Spin conditions in density-matrix bounds: InH₂⁻, (6e, 6o)

The model geometry, chosen for the triplet, is C2v, with these bond lengths in Å: each In–H 1.78. Angle: H1–In–H2 120°. H is the Coulomb Hamiltonian of 6 electrons in the 6 natural orbitals of a CASSCF/def2-TZVP (core potential on In) solution, averaged equally over ³B₁ and ¹A₁, with 9 inner orbitals (4 a₁, 1 a₂, 2 b₁, 2 b₂) kept full. This finite model is defined by its integrals in double precision, and its lower bounds say nothing about the continuum.

Orbitals (C2v labels; main atomic weights):
1 (a₁): σ(In–H); H 1s 48%, In 5s 46%
2 (b₂): σ(In–H); H 1s 62%, In 5p 37%
3 (a₁): on In; In 5p 58%, In 5s 30%
4 (b₁): In 5pπ
5 (a₁): σ*(In–H); H 1s 42%, In 5p 31%
6 (b₂): σ*(In–H); In 5p 56%, H 1s 36%

The determinant Φ with occupations |221100⟩ and unpaired spins up lies at −190.3221 hartree. E is H's lowest triplet eigenvalue, in millihartree (mEh) from there, and −E will be called the correlation energy. How much does each way of imposing the spin tighten the lower bound, and can the bounds order the triplet and the singlet of this H?

Energy bounds are rounded outwards (lower ones down, upper ones up). The gaps and percentages that follow come from the printed numbers, and are rounded up where marked ≤.

⟨H⟩ is linear in the one- and two-electron density matrices (the moments), so its minimum under conditions that every state obeys is a lower bound, here certified in interval arithmetic. The minimizing moments are called the optimum. With annihilators a, occupations n = a†a and their total N, ⟨B†B⟩ ≥ 0 for any linear combination B of monomials aa (D), a†a† (Q) or a†a (G). For aaa (T1) or a†aa (T2), the three-electron terms cancel in ⟨B†B + BB†⟩ ≥ 0. T2′ is ⟨B†B + CC†⟩ ≥ 0, where C is of type a†aa and B adds single annihilators to it.

Full CI (51 ³B₁ functions) gives a state Ψ with the leading weights |221100⟩ 0.968, |111111⟩ 0.0089, |201120⟩ 0.0060, |202110⟩ 0.0029, |201102⟩ 0.0028, |021120⟩ 0.0027 and occupations 1.978, 1.962, 1.003, 1.000, 0.035, 0.022. Ψ proves E ≤ −31.848 and is numerically exact, so a lower bound's gap to that is its own slack. The lowest singlet (¹A₁, led by |222000⟩ 0.915, |220200⟩ 0.053) is at most −39.660, the lowest quintet (⁵A₂, led by |211110⟩ 0.868, |121101⟩ 0.091) is at most 322.1 and the lowest septet (⁷B₁, led by |111111⟩ 1.00) is at most 780.7.

With only ⟨X(N − 6)⟩ = 0, for X = 1 or a†a, every spin is admitted, so the singlet caps the bound at −39.660. ⟨X(S_z − 1)⟩ = 0 admits every S ≥ 1. ⟨S²⟩ = 2 on spin-averaged moments admits mixtures, such as 2/3 singlet and 1/3 quintet (2/3×0 + 1/3×6 = 2). Those trial states give 2/3×(−39.660) + 1/3×322.1 ≈ 80.9, which is above E, so this mixture does no harm. One can also fix ⟨S²⟩ together with any S_z of the triplet. In the top component, S_z = 1, which is Ψ's and has 4 ↑ and 2 ↓ electrons, ⟨S₋S₊⟩ = 2 − 1×2 = 0, so ⟨XS₊⟩ = 0 as well.

Lower bounds on E, with gaps over the correlation energy:
imposed | moments | DQG | DQG+T1 | DQG+T1+T2′ | seconds | ⟨S²⟩ at DQG
no spin | 135 | −44.45 (40%) | −40.97 (29%) | −39.71 (25%) | 0.08/0.1/0.6 | 0.37
S², averaged | 135 | −37.14 (17%) | −32.694 (2.7%) | −31.960 (0.35%) | 0.07/0.1/0.5 | 2.00
S_z = 1 alone | 314 | −32.613 (2.4%) | −31.917 (0.22%) | −31.851 (0.0094%) | 0.2/0.4/1.9 | 2.00
S², S_z = 0 | 314 | −36.40 (14%) | −32.431 (1.8%) | −31.912 (0.20%) | 0.2/0.3/1.7 | 2.00
S², S_z = 1, S₊ | 314 | −32.574 (2.3%) | −31.913 (0.20%) | −31.850 (≤ 0.0063%) | 0.2/0.4/1.5 | 2.00

The top component closes 86% of the averaged DQG gap. In a true triplet, the projection theorem gives that component's n↑, n↓ = n/2 ± 1/2 ⟨s·S⟩ for an orbital with occupation n and spin s. At the DQG optima (uncertified):
orbital | n↑, n↓ in Ψ | top component | averaged n | averaged ⟨s·S⟩ | implied n↑, n↓
1 | 0.990, 0.988 | 0.990, 0.987 | 1.970 | 0.004 | 0.987, 0.983
2 | 0.982, 0.980 | 0.982, 0.979 | 1.958 | 0.012 | 0.985, 0.973
3 | 0.996, 0.006 | 0.995, 0.008 | 1.030 | 0.974 | 1.002, 0.028
4 | 0.999, 0.001 | 0.999, 0.001 | 0.974 | 0.992 | 0.983, −0.009
5 | 0.020, 0.015 | 0.020, 0.015 | 0.040 | 0.009 | 0.025, 0.016
6 | 0.013, 0.009 | 0.014, 0.010 | 0.028 | 0.008 | 0.018, 0.010
No triplet has n₃↑ = 1.002 or n₄↓ = −0.009.

Even in the top component, the DQG optimum violates T1, for example on orbitals 2 [σ(In–H)], 3 [on In] and 5, 6 [σ*(In–H)]. Take B₁ = a₆↓a₃↓a₂↑ and B₂ = a₆↓a₅↓a₂↑ (braces are anticommutators).
rounded mean of | Ψ | DQG
{B₁†, B₁} = n₂↑n₃↓n₆↓ + (1−n₂↑)(1−n₃↓)(1−n₆↓) = 1 − n₂↑ − n₃↓ − n₆↓ + n₂↑n₃↓ + n₂↑n₆↓ + n₃↓n₆↓ | 0.0084 | 0.0065
{B₂†, B₂} = n₂↑n₅↓n₆↓ + (1−n₂↑)(1−n₅↓)(1−n₆↓) | 0.0045 | 0.0050
{B₁†, B₂} = [n₂↑n₆↓ − (1−n₂↑)(1−n₆↓)]a†₃↓a₅↓ = −(1 − n₂↑ − n₆↓)a†₃↓a₅↓ | 0.0060 | 0.0066
In the last column the cross term's size exceeds the Cauchy–Schwarz limit √(0.0065×0.0050) = 0.0057. For B = B₁ − B₂, ⟨B†B + BB†⟩ = 0.0065 + 0.0050 − 2×0.0066 = −0.0017, against 0.0009 in Ψ. Alone, this 2×2 block gives E ≥ −32.544, closing 4.1% of the gap.

There too, the DQG optimum violates T2, for example on orbitals 2 [σ(In–H)] and 4 [In 5pπ]. For B = a†₂↓a₄↓a₄↑, {B†, B} = (1−n₂↓)n₄↑n₄↓ + n₂↓(1−n₄↑)(1−n₄↓) = n₂↓ − n₂↓n₄↑ − n₂↓n₄↓ + n₄↑n₄↓ has the rounded mean 0.0000 in Ψ, but −0.0003 in that optimum. Alone, this inequality gives E ≥ −32.572, closing 0.3% of the gap.

With averaged moments, the DQG optimum violates T1, for example on orbitals 2 [σ(In–H)], 4 [In 5pπ] and 5 [σ*(In–H)]. Take B₁ = a₅↑a₄↑a₂↓ and B₂ = a₅↑a₄↓a₂↑.
rounded mean of | averaged Ψ | DQG
{B₁†, B₁} = n₂↓n₄↑n₅↑ + (1−n₂↓)(1−n₄↑)(1−n₅↑) = 1 − n₂↓ − n₄↑ − n₅↑ + n₂↓n₄↑ + n₂↓n₅↑ + n₄↑n₅↑ | 0.008 | 0.004
{B₂†, B₂} = n₂↑n₄↓n₅↑ + (1−n₂↑)(1−n₄↓)(1−n₅↑) | 0.007 | 0.001
{B₁†, B₂} = [n₅↑ + (1−n₅↑)]a†₂↓a†₄↑a₄↓a₂↑ = a†₂↓a†₄↑a₄↓a₂↑ | 0.000 | 0.007
In the last column the cross term's size exceeds the Cauchy–Schwarz limit √(0.004×0.001) = 0.002. For B = B₁ − B₂, ⟨B†B + BB†⟩ = 0.004 + 0.001 − 2×0.007 = −0.009, against 0.015 in the averaged Ψ.

The singlet is bounded with averaged moments and ⟨S²⟩ = 0. With the top component's bounds and the two trial energies, that encloses its height above the triplet.
conditions | singlet ≥ | at least | at most
DQG | −42.79 | −42.79 − (−31.848) = −10.942 | −39.660 − (−32.574) = −7.086
DQG+T1 | −40.391 | −40.391 − (−31.848) = −8.543 | −39.660 − (−31.913) = −7.747
DQG+T1+T2′ | −39.681 | −39.681 − (−31.848) = −7.833 | −39.660 − (−31.850) = −7.810
DQG proves that the singlet is the lower of the two in these orbitals, and the last rung pins the splitting to a width of 0.023, or 0.29% of the trial energies' difference.